Seven quantum particles joined as a network of 11 bonds: bounds from springs

Seven distinguishable particles of mass 1 move in the two-dimensional continuum at zero total momentum. They are bonded along 12, 15, 17, 23, 24, 25, 26, 34, 45, 46, 56, and H = Σpᵢ²/2mᵢ + Σ_bonds v(r), with ħ = 1. Bound the ground-state energy E for v = −1/r and v = r⁴.

Bounds are rounded outwards (lower ones down, upper ones up), and the constants in their formulas in the safe direction. Percentages come from the printed numbers.

If the kinetic energy is at least Σap², with each p conjugate to its bond, then E is at least the sum of the lowest levels e(a) of ap² + v. The naive split divides each particle's 1/2m equally among its bonds. Any springs kr²/2 on the bonds give a split that wastes nothing: if their ground state has ⟨r²⟩ = D on a bond, then a = kD²/2 and p = Σₗ⟨rₗ·r⟩pₗ/⟨r²⟩ (optimized Hall–Post). In the tables D, a and e are rounded down in turn, and sums count each bond of a row. For k = 1 the normal modes' z = ω² solve z⁶ − 22z⁵ + 191z⁴ − 826z³ + 1838z² − 1928z + 693 = 0, and are 0.709, 2.06, 3.11, 4.68, 5.38, 6.06, so Σω = ΣD ≈ 10.99.
bonds | naive a | D | a
12 | 1/6 + 1/10 = 4/15 | 1.00614 | 0.50615
15 | 1/6 + 1/8 = 7/24 | 1.02633 | 0.52667
17 | 1/6 + 1/2 = 2/3 | 1.32335 | 0.87562
23 | 1/10 + 1/4 = 7/20 | 1.04563 | 0.54667
24 | 1/10 + 1/8 = 9/40 | 0.86675 | 0.37562
25 | 1/10 + 1/8 = 9/40 | 0.86755 | 0.37632
26 | 1/10 + 1/6 = 4/15 | 0.93447 | 0.43661
34 | 1/4 + 1/8 = 3/8 | 1.06502 | 0.56713
45 | 1/8 + 1/8 = 1/4 | 0.92325 | 0.42619
46 | 1/8 + 1/6 = 7/24 | 0.96400 | 0.46464
56 | 1/8 + 1/6 = 7/24 | 0.96289 | 0.46357

For v = −1/r, scaling gives e(a) = −1/a. The best springs obey k ∝ 1/D^(3/2), solved by iteration (0.06 s) and rounded.
bond | naive e | e at k = 1 | tuned k | D | a | e
12 | −3.750 | −1.976 | 0.64 | 1.2506 | 0.5004 | −1.999
15 | −3.429 | −1.899 | 0.62 | 1.2767 | 0.5052 | −1.980
17 | −1.500 | −1.143 | 0.16 | 3.1373 | 0.7874 | −1.271
23 | −2.858 | −1.830 | 0.6 | 1.3056 | 0.5113 | −1.956
24 | −4.445 | −2.663 | 0.99 | 0.9331 | 0.4309 | −2.321
25 | −4.445 | −2.658 | 1 | 0.9288 | 0.4313 | −2.319
26 | −3.750 | −2.291 | 0.89 | 1.0055 | 0.4499 | −2.223
34 | −2.667 | −1.764 | 0.58 | 1.3335 | 0.5156 | −1.940
45 | −4.000 | −2.347 | 0.91 | 0.9894 | 0.4454 | −2.246
46 | −3.429 | −2.153 | 0.84 | 1.0435 | 0.4573 | −2.187
56 | −3.429 | −2.158 | 0.84 | 1.0411 | 0.4552 | −2.197
Summing over bonds gives E ≥ −37.702 (naive), −22.882 (k = 1) and −22.639 (tuned k). Parabolas α + 1.56 kr²/2 that touch v lie above it, so envelope theory gives Σα + Σω ≤ −16.960 + 9.051 × √1.56, and E ≤ −5.655. A Gaussian with variances sD has ⟨H⟩ ≤ 2.2626/s − 12.682/√s, so E ≤ −17.770 at s = 0.127. Write it as exp(−ρ²/4s). Any function of this hyperradius ρ sees at most −0.75420∇² − 41.117/ρ in 12 dimensions, the operator that reproduces those terms, so E ≤ −18.525.
Thus −22.639 ≤ E ≤ −18.525. Relative to the best upper bound, the three splits fall short by 104%, 24% and 22%, and the envelope misses by 69%. Tuning the springs closes 6% of the gap left at k = 1.

For v = r⁴, scaling gives e(a) ≥ 2.34482 a^(2/3). The best springs obey k ∝ D, solved by iteration (0.05 s) and rounded.
bond | naive e | e at k = 1 | tuned k | D | a | e
12 | 0.971 | 1.48923 | 0.83 | 1.10655 | 0.50814 | 1.49313
15 | 1.031 | 1.52921 | 0.84 | 1.12674 | 0.53320 | 1.54182
17 | 1.789 | 2.14611 | 1 | 1.33137 | 0.88627 | 2.16348
23 | 1.164 | 1.56768 | 0.86 | 1.13836 | 0.55722 | 1.58779
24 | 0.867 | 1.22069 | 0.74 | 0.97852 | 0.35427 | 1.17399
25 | 0.867 | 1.22221 | 0.74 | 0.98221 | 0.35695 | 1.17990
26 | 0.971 | 1.34949 | 0.79 | 1.04903 | 0.43468 | 1.34551
34 | 1.219 | 1.60656 | 0.87 | 1.15657 | 0.58187 | 1.63428
45 | 0.930 | 1.32793 | 0.78 | 1.04026 | 0.42203 | 1.31928
46 | 1.031 | 1.40665 | 0.81 | 1.07732 | 0.47005 | 1.41755
56 | 1.031 | 1.40449 | 0.81 | 1.07707 | 0.46983 | 1.41710
Summing over bonds gives E ≥ 11.871 (naive), 16.27025 (k = 1) and 16.27383 (tuned k). Parabolas α + 3.05 kr²/2 that touch v lie below it, so envelope theory gives Σα + Σω ≥ −4.379 + 10.017 × √3.05, and E ≥ 13.114. A Gaussian with variances sD has ⟨H⟩ ≤ 2.5045/s + 106.61 s², so E ≤ 16.527 at s = 0.227. Functions of its hyperradius see at most −0.83484∇² + 0.63459 ρ⁴ in 12 dimensions, so E ≤ 16.450.
Thus 16.27383 ≤ E ≤ 16.450. Relative to the best upper bound, the three splits fall short by 28%, 1.1% and 1.1%, and the envelope misses by 20%. Tuning the springs closes 2% of the gap left at k = 1.